Where are the electrons of Bi⁸⁺?

The bismuth ion Bi⁸⁺ has 75 electrons and a fixed nucleus, with H = Σᵢ(−½∇ᵢ² − 83/rᵢ) + W (continuum, nonrelativistic, atomic units), where W sums 1/rᵢⱼ over 2775 pairs. Let n count the electrons within R of the nucleus. Bound ⟨n⟩ in an exact ground state, of energy E, for R = 0.024, 0.084, 0.23, 0.7 and 1.6 bohr.

Bounds are rounded outwards (lower ones down, upper ones up). The gap and percentages come from the printed numbers.

The Hartree–Fock determinant [Xe] 4f¹⁴ 5d⁷ ⁴F gives E ≤ −20078. So for any number t, a lower bound L on H + tn gives, in the ground state, t⟨n⟩ ≥ L − E ≥ L + 20078. Smearing the 75 electrons to Gaussians of width s lowers their repulsion, and their difference from a screening charge (charges q shaped like exp(−r²/a²)) has a positive Coulomb energy. Dropping that square gives Onsager's inequality W ≥ Σᵢu(rᵢ) − D, with u(r) = maxₛ[Σq erf(r/√(a² + s²))/r − 1/(√(2π)s)] and D = ΣΣqq′/√(π(a² + a′²)). That leaves independent electrons, whose lowest levels we add up. At t = 0, (q, a) = (3.6, 0.025), (14.3, 0.092), (32.7, 0.28), (24.2, 0.74) gives D ≤ 7589.89 (the unrounded sum of self-energies near 207, 887, 1524, 316 and cross terms near 609, 473, 133, 1790, 524, 1129). At a few radii, with one term for each Gaussian and the smeared electron's self-energy last, adding the terms as rounded:

r | best s | u(r) | screened charge 83 − ru
0.01 | 0.013 | 138 + 173 + 132 + 37 − 31 = 449 | 78.5
0.03 | 0.018 | 100 + 166 + 131 + 37 − 22 = 412 | 70.6
0.1 | 0.037 | 35.9 + 121.0 + 125.4 + 36.6 − 10.8 = 308.1 | 52.2
0.3 | 0.087 | 12.0 + 47.6 + 92.9 + 34.8 − 4.6 = 182.7 | 28.2
1 | 0.31 | 3.60 + 14.30 + 32.68 + 22.31 − 1.29 = 71.60 | 11.4
3 | 1.2 | 1.20 + 4.76 + 10.89 + 8.05 − 0.33 = 24.57 | 9.3

Lower bounds on the filled levels of −½∇² − 83/r + u are 1s² −3010.34, 2s² −517.39, 2p⁶ −500.48, 3s² −129.17, 3p⁶ −120.69, 3d¹⁰ −104.42, 4s² −33.51, 4p⁶ −29.67, 4d¹⁰ −22.45, 4f¹⁴ −12.53, 5s² −9.66, 5p⁶ −8.26, 5d⁷ −5.85, so E ≥ −12839.81 − 7589.89 ≥ −20430. That gap, 352 or 1.8% of the upper bound's size, gets divided by t, so t can't be small, while a large t distorts the atom.

The term tn is a barrier of radius R for t > 0, which bounds the count from below, and a well for t < 0, which bounds it from above. The screening is refitted each time. The table has the best t tried from a round series, and, if that gives information, a smaller and a larger one.

R | t | L | count
0.024 | 700 | −19109 | ≥ 1.3
0.024 | 1500 | −17765 | ≥ 1.5
0.024 | 3000 | −15825 | ≥ 1.4
0.024 | −700 | −21895 | ≤ 2.6
0.024 | −1500 | −23778 | ≤ 2.5
0.024 | −3000 | −28191 | ≤ 2.8
0.084 | 150 | −18991 | ≥ 7.2
0.084 | 300 | −17706 | ≥ 7.9
0.084 | 700 | −15271 | ≥ 6.8
0.084 | −150 | −22037 | ≤ 13.1
0.084 | −300 | −23850 | ≤ 12.6
0.084 | −700 | −29825 | ≤ 14.0
0.23 | 50 | −19063 | ≥ 20.3
0.23 | 100 | −17823 | ≥ 22.5
0.23 | 200 | −15981 | ≥ 20.4
0.23 | −50 | −21944 | ≤ 37.4
0.23 | −100 | −23674 | ≤ 36.0
0.23 | −200 | −27756 | ≤ 38.4
0.7 | 20 | −19283 | ≥ 39.7
0.7 | 50 | −17915 | ≥ 43.2
0.7 | 100 | −16353 | ≥ 37.2
0.7 | −50 | −23810 | ≤ 74.7
0.7 | −100 | −27477 | ≤ 74.0
0.7 | −200 | −34924 | ≤ 74.3
1.6 | 15 | −19420 | ≥ 43.8
1.6 | 30 | −18556 | ≥ 50.7
1.6 | 70 | −16755 | ≥ 47.4
1.6 | −700 | −72923 | ≤ 75.5 (no information)

For the barrier of height 100 and radius 0.23, (q, a) = (3.2, 0.024), (11.2, 0.082), (35.7, 0.32), (24.4, 0.8) gives D ≤ 6541.39 and, per electron, the lower bounds 1s² −2951.33, 2s² −452.48, 2p⁶ −436.90, 3s² −88.52, 3p⁶ −77.14, 3d¹⁰ −53.99, 4s² −28.08, 4p⁶ −24.29, 4d¹⁰ −17.46, 4f¹⁴ −13.76, 5s² −9.06, 5p⁶ −7.73, 5d⁷ −5.55, so H + tn ≥ −11281.29 − 6541.39 ≥ −17823. Hence ⟨n⟩ ≥ (−17823 + 20078)/100 ≥ 22.5. Keeping the screening of t = 0 would give only 21.1.

For the well of depth 100 and radius 0.23, (q, a) = (3.4, 0.024), (11, 0.083), (37, 0.2), (23.3, 0.69) gives D ≤ 9032.10 and, per electron, the lower bounds 1s² −3063.10, 2s² −575.51, 2p⁶ −557.42, 3s² −181.39, 3p⁶ −175.15, 3d¹⁰ −162.79, 4s² −32.97, 4p⁶ −29.03, 4f¹⁴ −28.54, 4d¹⁰ −22.82, 5s² −9.45, 5p⁶ −8.11, 5d⁷ −6.04, so H + tn ≥ −14641.04 − 9032.10 ≥ −23674. Hence ⟨n⟩ ≤ (−23674 + 20078)/(−100) ≤ 36.0. Keeping the screening of t = 0 would give only 37.8.

Taking the best rows, and that the count lies between 0 and 75:

R | subshells with ⟨r⟩ < R | determinant's count | certified count | enclosed charge 83 − ⟨n⟩
0.024 | 1s | 2.0 | 1.5 to 2.5 | 80.5 to 81.5
0.084 | 1s 2s 2p | 10.0 | 7.9 to 12.6 | 70.4 to 75.1
0.23 | 1s 2s 2p 3s 3p 3d | 28.2 | 22.5 to 36.0 | 47.0 to 60.5
0.7 | 1s 2s 2p 3s 3p 3d 4s 4p 4d 4f | 60.1 | 43.2 to 74.0 | 9.0 to 39.8
1.6 | 1s 2s 2p 3s 3p 3d 4s 4p 4d 4f 5s 5p 5d | 74.1 | 50.7 to 75.0 | 8.0 to 32.3

The intervals span 50%, 47%, 48%, 51% and 33% of the determinant's counts. On average at most 24.3 electrons lie beyond 1.6 bohr.